Certified bond orders and spin correlations of a C₁₂H₁₂ hydrocarbon with one heptagon in the Hubbard model

The molecule is C₁₂H₁₂, with the SMILES C=C1C=CC(=C)C(=C)C(=C)C1=C. Its 12 carbons, numbered in that order, have one π orbital each, and the 12 bonds are 1–2–3–4–5–6, 7–8, 9–10, 11–12, 2–11, 5–7, 7–9 and 9–11. The Hamiltonian is H = −t Σ hᵢⱼ + U Σ nᵢ↑nᵢ↓, where hᵢⱼ = Σσ (c†ᵢσ cⱼσ + h.c.) hops along a bond. Here t = 1 and U = 1.5, so energies are in units of t.

Consider the lowest state of this finite lattice model with 12 π electrons and total spin S = Sᶻ = 0, or the equal mixture if there are several. We bound its expectation values of 11 local operators X, such as h₇₈, n₁↑n₁↓ and S₇·S₈. A bond's order is ⟨hᵢⱼ⟩/2.

Bounds are rounded outwards (lower ones down, upper ones up). Ratios and percentages come from the printed numbers.

The Hückel levels are −2.337, −1.764, −1.569, −0.694, −0.593, −0.374, 0.396, 0.472, 1, 1.163, 2.061 and 2.238, so 12 free electrons close a shell below a gap of 0.770. Atom by atom, the frontier orbitals are (0.47, 0.18, −0.28, −0.28, 0.18, 0.47, −0.12, −0.33, 0.11, 0.29, −0.12, −0.33) at −0.374 and (0.52, −0.21, −0.34, 0.34, 0.21, −0.52, 0.10, −0.24, 0, 0, −0.10, 0.24) at 0.396. A Lanczos vector of spin 0 over 853,776 determinants shows that the lowest singlet has ⟨H⟩ ≤ −10.7803, against −10.1622 for the best determinant found, a correlation energy of 0.6181. So that singlet's ⟨X⟩ lies between the least and greatest values over all moments that obey its ceiling on ⟨H⟩, make ⟨A†B⟩ a positive semidefinite matrix, and have ⟨A†Z⟩ = 0 for Z = Σnᵢ − 12 and the total Sᶻ and S⁺. They are also invariant under spin rotations and the symmetry (1↔6, 2↔5, 3↔4, 7↔11, 8↔12). A and B run over 1, cᵢσ, nᵢ, nᵢ↑nᵢ↓, cᵢ↑cᵢ↓ and the spins Sᵢ and the families below, together with adjoints, spin-rotated images and i ↔ j.

level | added | moments | ⟨H⟩ ≥ | room under the ceiling | room/correlation energy | seconds for all X
1 | nᵢ↓cᵢ↑ on the 12 atoms | 364 | −11.1068 | 0.3265 | 53% | 2.3
2 | Sᶻᵢcⱼ↑ + S⁻ᵢcⱼ↓ on the 12 bonds | 733 | −10.9117 | 0.1314 | 21% | 11
3 | Sᶻᵢcₖ↑ + S⁻ᵢcₖ↓ on the 17 pairs i, k two bonds apart | 1641 | −10.8467 | 0.0664 | 11% | 70
4 | stationarity conditions, ⟨[H, A†B]⟩ = 0, true of any eigenstate, for A and B of the form cᵢ↑ or nᵢ↓cᵢ↑ | 1735 | −10.8464 | 0.0661 | 11% | 82

Each end of each interval on ⟨X⟩ has its own verified certificate.

X | free electrons | level 1 | level 2 | level 3 | level 4 | symmetry-averaged trial state
h₁₂ | 1.617 | [0.90, 1.81] | [1.16, 1.73] | [1.277, 1.679] | [1.339, 1.623] | 1.540
h₂₃ | 0.885 | [0.38, 1.43] | [0.55, 1.24] | [0.636, 1.120] | [0.749, 1.010] | 0.854
h₂,₁₁ | 0.747 | [0.29, 1.22] | [0.45, 1.06] | [0.540, 0.969] | [0.651, 0.857] | 0.734
h₃₄ | 1.617 | [0.66, 1.89] | [1.05, 1.80] | [1.249, 1.741] | [1.319, 1.657] | 1.550
h₇₈ | 1.676 | [1.01, 1.83] | [1.26, 1.76] | [1.366, 1.716] | [1.414, 1.668] | 1.589
h₇₈ − h₂,₁₁ | 0.929 | [−0.06, 1.44] | [0.29, 1.24] | [0.453, 1.128] | [0.595, 0.979] | 0.855
n₁↑n₁↓ | 0.252 | [0.00, 0.36] | [0.04, 0.29] | [0.077, 0.248] | [0.104, 0.214] | 0.164
n₂↑n₂↓ | 0.249 | [0.05, 0.37] | [0.107, 0.300] | [0.132, 0.270] | [0.162, 0.235] | 0.199
S₁·S₃ | −0.000003 | [−0.65, 0.65] | [−0.38, 0.57] | [−0.060, 0.097] | [−0.059, 0.097] | 0.035
S₂·S₁₁ | −0.052 | [−0.57, 0.57] | [−0.22, 0.04] | [−0.147, −0.007] | [−0.139, −0.012] | −0.069
S₇·S₈ | −0.263 | [−0.63, 0.63] | [−0.47, −0.23] | [−0.429, −0.270] | [−0.408, −0.285] | −0.358

Level 2 proves that bond 7–8 has a higher order than 2–11. Level 3 proves that the interaction lowers ⟨n₁↑n₁↓⟩ and that the interaction lowers ⟨S₇·S₈⟩. Level 4 proves that the interaction lowers ⟨n₂↑n₂↓⟩. No level proves that the spins on atoms 1 and 3 are ferromagnetically correlated, as in the trial state. Subtracting level 4's intervals of h₇₈ and h₂,₁₁ would give [0.557, 1.017], 1.20 times as wide as bounding the difference itself. Stationarity narrows the intervals by 1% for S₁·S₃ up to 52% for h₂,₁₁.

A worse trial state raises the ceiling. At level 3 the interval for h₂,₁₁ then grows like this:

ceiling raised by | room | interval | width/√room
0 | 0.0664 | [0.540, 0.969] | 1.7
0.07 | 0.1364 | [0.444, 1.057] | 1.7
0.2 | 0.2664 | [0.317, 1.170] | 1.7
1 | 1.0664 | [−0.135, 1.530] | 1.6

From the first row to the third, the width goes as the room to the power 0.49, near the ½ expected if the least energy at fixed ⟨X⟩ is quadratic in ⟨X⟩.